A one-dimensional cluster ABC with contact forces

The real line holds one particle A of mass 4, one particle B of mass 2 and one particle C of mass 1. H = Σpᵢ²/2mᵢ + Σgᵢⱼδ(xᵢ − xⱼ) over three pairs (ħ = 1), where g(AB) = 0, g(AC) = −1 and g(BC) = −4. Is ABC stable, and where is the bottom E of its spectrum?

Decimal bounds, including those on the margin of stability, are rounded outwards (lower ones down, upper ones up). Percentages come from the printed bounds.

A pair of reduced mass μ has the cusp exp(−κ|x|), with κ = −μg: κ(AB) = 0 × 4/3 = 0, κ(AC) = 1 × 4/5 = 4/5 and κ(BC) = 4 × 2/3 = 8/3. So AC is bound at −½ × 4/5 × 1 = −2/5 and BC is bound at −½ × 8/3 × 4 = −16/3.

Hall–Post: the internal kinetic energy is the sum of the pairs' relative ones with weights (mᵢ + mⱼ)/7, and each weight divides that pair's energy. That gives E ≥ −(2/5)/(5/7) − (16/3)/(3/7) = −2926/225 ≥ −13.0045.

Barta: E is at least the least Hψ/ψ of any positive ψ. The product ψ of the three cusps cancels every δ, and decays in each gap at the rate a = Σκ of the pairs spanning it. With vᵢ = −∂ᵢ ln ψ/mᵢ, the three orderings up to reflection have
ordering | a | v | Hψ/ψ = −Σ½mv² | probability
ABC | 4/5, 52/15 | −1/5, −4/3, 52/15 | −2/25 − 16/9 − 1352/225 = −118/15 | 5/13
ACB | 4/5, 8/3 | −1/5, −28/15, 4/3 | −2/25 − 392/225 − 16/9 = −18/5 | 1/2
BAC | 8/3, 52/15 | −4/3, −1/5, 52/15 | −16/9 − 2/25 − 1352/225 = −118/15 | 3/26
The least value, in ABC and BAC, proves E ≥ −118/15 ≥ −7.8667. The probabilities go as 1/Πa, and averaging gives E ≤ −86/15 ≤ −5.7333.

The v need not be a gradient. Squaring ∂ᵢ + mᵢvᵢ proves E ≥ −max Σ½mv² whenever the separation speeds of two neighbours, before and after their exchange, add up to at least −2g: 0 for AB, 2 for AC and 8 for BC. The optimum rounds to this, with v reversed and negated in mirror images.
ordering | v | Σ½mv²
ABC | −0.26, −1.03, 3.13 | 6.09455
ACB | −0.5, −1.89, 1.95 | 6.08855
BAC | −1.03, −0.26, 3.13 | 6.09455
In ABC, for instance, AB has −0.77 + 0.77 = 0 with BAC and BC has 4.16 + 3.84 = 8 with ACB. Hence E ≥ −6.09455.

For an upper bound, let the rate in a gap depend freely on the two groups that it separates: a = 1.3 for A–BC, 3.2 for B–AC and 3.2 for C–AB.
ordering | probability | v | Σ½mv² | contacts Σga
ABC | 0.4156 | −0.325, −0.95, 3.2 | 6.234 | −12.8
ACB | 0.4156 | −0.325, −1.9, 1.6 | 4.576 | −1.3 − 12.8 = −14.1
BAC | 0.1688 | −1.6, 0, 3.2 | 7.680 | −3.2
The unrounded entries give E ≤ −5.9303, and sums of 3, 8 and 24 such functions give −5.9567, −5.9730 and −5.9768 (0.47 s).

Against E ≤ −5.9768, relative gaps are 118% for Hall–Post, 32% for Barta and 1.9% for the unrounded v, whose bound is −6.0925 (7 ms). Uncertified, the optimum's multipliers (and the trial state) give probability 0.432 (0.417) to ABC, 0.346 (0.397) to ACB and 0.222 (0.186) to BAC, while ⟨δ⟩ is 0.92 (1.05) for AB, 1.39 (1.17) for AC and 2.70 (2.70) for BC.

Thresholds are −16/3 for A + BC, −2/5 for B + AC and 0 for C + AB. So ABC is stable, by at least 0.6434 and at most 0.7592, against A + BC.